Four protons in the 0g9/2 shell with an attraction in J = 2 pairs alone: bounds on the lowest I = 4 level

Four protons occupy one j = 9/2 orbit, a finite basis of 10 states. In MeV,
H = −n₂,
where n_J counts the pairs of angular momentum J = 0, 2, …, 8. The lowest level thus has as many J = 2 pairs as its quantum numbers permit. Bound E, the lowest of the three levels with total spin I = 4.

Bounds are rounded outwards (lower ones down, upper ones up). Gaps and percentages come from the printed numbers.

⟨H⟩ depends only on the mean n_J ≥ 0, so minimizing it under any conditions that every state obeys bounds E from below. There are 4·3/2 = 6 pairs, so E ≥ 6·(−1) = −6. Written as a sum over pairs, I² fixes X = 6 n₂ + 20 n₄ + 42 n₆ + 72 n₈ at I(I + 1) + 4·2·j(j + 1) = 20 + 198 = 218. These sum rules give −3.25, at n₂ = 107/33 and n₈ = 91/33.

The square of the rank-k multipole operator (k = 2, …, 9) can't be negative. Recoupled into pairs, it is G_k = 4 + 2 Σ R_k(J) n_J ≥ 0, with R_k(J) = −10{9/2 9/2 J; 9/2 9/2 k} (a 6j symbol). With v particles unpaired (the seniority), the quasi-spin Casimir gives n₀ = (4 − v)(8 − v)/20. The levels divide into 1 with v = 2 and 2 with v = 4, so n₀ ≤ 3/5.

Of these 9 inequalities the minimum violates one. Each step imposes the violated one that raises the bound most. Bounds come from the unrounded minima.
1. G₃ = 4 − (858 n₀ + 299 n₂ − 347 n₄ − 160 n₆ + 420 n₈)/429 is −95/99 there. Imposing G₃ ≥ 0 gives E ≥ −2.89, at n₂ ≈ 2.886, n₆ ≈ 0.7841 and n₈ ≈ 2.330.
Now all 9 hold. The linear program's multipliers give a certificate, in which no term after the first is negative in this sector. Using Σ n_J = 6,
H = −2000/693 + (122/77) n₀ + (13/63) n₄ + (13/35) G₃ + (58/3465) (X − 218) ≥ −2000/693.
Leaving out one group at a time, the linear program falls to −3.25 without the odd-rank G_k, and can spare seniority or the even-rank G_k.

Trial states in this sector bound E from above. The one of seniority 2, with n_J ≈ 0.60, 0.68, 1.04, 2.40, 1.28, gives E ≤ −0.67. The best I = 4 vector in 13 determinants (7 ms), with n_J ≈ 0, 2.06, 1.00, 0.87, 2.07, gives E ≤ −2.06. (A state of greatest G₂ does as well, to two decimals.) The best vector's excess of 0.83 MeV over −2.89 comes from the certificate's terms (multiplier times value in the unrounded state), led by (13/35)·1.67 for G₃ (75%) and (13/63)·1.00 for n₄ (25%).

For O of the form a†a†a† (T1) or a†a†a (T2), the three-body terms of O†O + OO† ≥ 0 cancel, which leaves 22 matrix conditions on the n_J, of size ≤ 5. Step 1 violates eight, above all T2 at rank 15/2. That one implies 120 n₀ − 111 n₂ + 228 n₄ − 15 n₆ + 36 n₈ ≥ 0, where step 1 has −248, and this cut alone gives −2.58. With all 22, a minimum (uncertified) has n_J ≈ 0.00, 2.26, 0.85, 0.69, 2.20.
conditions | E ≥ | gap | time
sum rules | −3.25 | 86% | <1 ms
linear program | −2.89 | 60% | <1 ms
+ T1 | −2.47 | 29% | 20 ms
+ T2 | −2.26 | 14% | 40 ms
Gaps to the upper bound are shares of the 1.39 MeV of binding below −0.67, the mean energy of all states. So −2.26 ≤ E ≤ −2.06 MeV, with the lower bound from the T2 row, whose own certificate isn't printed.

Adding ⟨H⟩ ≤ −2.06 and extremizing each n_J encloses its mean in the true lowest state.
J | linear program | + T1, T2
0 | 0.00 to 0.53 | 0.00 to 0.17
2 | 2.06 to 2.89 | 2.06 to 2.26
4 | 0.00 to 1.51 | 0.72 to 1.20
6 | 0.00 to 2.33 | 0.51 to 1.18
8 | 1.49 to 2.63 | 1.94 to 2.25
An average state has n₂ = 2/3, so the lowest one has at least 3.0 times as many J = 2 pairs.